Lower bounds from spin-reflection positivity for a 12-site piece of the triangular lattice in the attractive Hubbard model

The sites, with one orbital each, lie on a triangular grid:

     1   2
   3       4   5   6
 7   8   9      10
      11  12

The 16 nearest-neighbour bonds are 1–2, 4–5–6, 7–8–9, 11–12, 1–3, 2–4, 3–7, 3–8, 4–9, 5–10, 6–10, 8–11, 9–11 and 9–12. The Hamiltonian is H = −t Σ hᵢⱼ + Σ εᵢnᵢ + U Σ nᵢ↑nᵢ↓, where hᵢⱼ = Σσ (c†ᵢσ cⱼσ + h.c.) hops along a bond. Here t = 1 and U = −2, so energies are in units of t. The site energy εᵢ is 2 on site 9, and 0 elsewhere.

E(N) is the lowest energy of this finite lattice model with N electrons. We certify E(10) and its even neighbours.

Bounds are rounded outwards (lower ones down, upper ones up), unless marked ≈. Differences and percentages come from the printed numbers, and errors marked < are rounded up.

Every multiplet of 10 electrons has a state with five of each spin. Its amplitudes form a 792×792 matrix W, indexed by the up and down occupations a and b. H acts as L(W) = TW + WT + D∘W, where T is the one-body operator for five spinless fermions, ∘ multiplies entries and D(a, b) = −2a·b. So D is minus a Gram matrix.

Replacing a Hermitian W by |W| can't raise that term and changes no other, so some lowest state has W₀ ⪰ 0 (Lieb). If W ≻ 0 and L(W) ⪰ eW, then E(10) tr(W₀W) = tr(W₀L(W)) ≥ e tr(W₀W). This matrix form of Barta's bound needs only 792×792 factorizations for 627,264 amplitudes. The one-electron levels are −2.713, −2.214, −1.592, −1.320, −0.328, 0.539, 0.738, 1, 1.325, 1.675, 1.736 and 3.154. W = 1 has L(W) = 2T − 10, so the lowest five give e ≈ 2×(−8.167) − 10 = −26.334. The best determinant found gives −20.90983 and a converged Lanczos vector −21.51363. Errors below are measured from the latter, as shares of the correlation energy between the two, 0.60380.

The matrix exp(−βT) is a number-projected BCS state, and multiplying its entries by exp(−gD), a Gutzwiller factor, keeps it positive. With tr W² = 1 and δ = 10⁻⁷ added to the diagonal, the largest e and the Rayleigh quotient bracket E(10) (a dash is below −100):

β | g = 0 | g = 0.05 | g = 0.1 | g = 0.2 | g = 0.3
0.3 | [−23.2, −16.9] | [−23.4, −16.4] | [−23.5, −15.9] | [−23.9, −15.0] | [−24.2, −14.1]
0.5 | [−22.40, −19.3] | [−22.43, −19.0] | [−22.6, −18.6] | [−23.0, −17.7] | [−23.4, −16.7]
0.7 | [−46, −20.3] | [−22.6, −20.2] | [−22.11, −20.0] | [−22.45, −19.4] | [−22.9, −18.4]
1.5 | [–, −20.88] | [−57, −21.14] | [−31.3, −21.29] | [−22.7, −21.24] | [−22.7, −20.76]
3 | [–, −20.82] | [−72, −21.14] | [−53, −21.34] | [−44, −21.427] | [−40, −21.07]
10 | [–, −20.78] | [–, −21.11] | [–, −21.32] | [–, −21.414] | [–, −21.07]

The best lower bound here, at β = 0.7 and g = 0.1, errs by 99%, and the best upper bound, at β = 3 and g = 0.2, by 14%. The latter state's own lower bound is worse than that of W = 1. Lanczos vectors grown from W = 1 needn't be positive, so δ is tuned for their lower bounds.

steps | least eigenvalue of W | δ | E(10) ≥ | error | E(10) ≤ | error
4 | −0.03 | 0.1 | −23.69 | 360% | −18.496 | 500%
8 | −0.01 | 0.1 | −22.13 | 102% | −21.116 | 66%
12 | −0.009 | 0.1 | −23.27 | 291% | −21.487 | 4.4%
16 | −0.003 | 0.1 | −23.55 | 337% | −21.5121 | 0.25%
24 | −5×10⁻⁵ | 3×10⁻⁴ | −21.87 | 59% | −21.51361 | 0.0033%
32 | −2×10⁻⁶ | 3×10⁻⁵ | −21.549 | 5.9% | −21.51363 | <0.002%

After 81 Lanczos steps, W's eigenvalues begin 0.938, 0.175, 0.135, 0.133 and 0.116, and 31 of the 792 are below 10⁻⁷. With δ = 10⁻⁹ it proves −21.51364 ≤ E(10) ≤ −21.51363, in 6.4 s. Other sectors go the same way.

N | size of W | free electrons | E(N) ≥ | E(N) ≤ | E(N) − E(N − 2)
4 | 66 | −9.854 | −11.0512 | −11.0511 | –
6 | 220 | −13.038 | −15.2082 | −15.2080 | [−4.1571, −4.1568]
8 | 495 | −15.678 | −19.0481 | −19.0480 | [−3.8401, −3.8398]
10 | 792 | −16.334 | −21.5137 | −21.5136 | [−2.4657, −2.4655]
12 | 924 | −15.256 | −22.6480 | −22.6479 | [−1.1344, −1.1342]
14 | 792 | −13.780 | −23.5024 | −23.5023 | [−0.8545, −0.8543]

So at N = 10 the next pair costs 1.3311 to 1.3315 more than the last, against 1.734 for free electrons.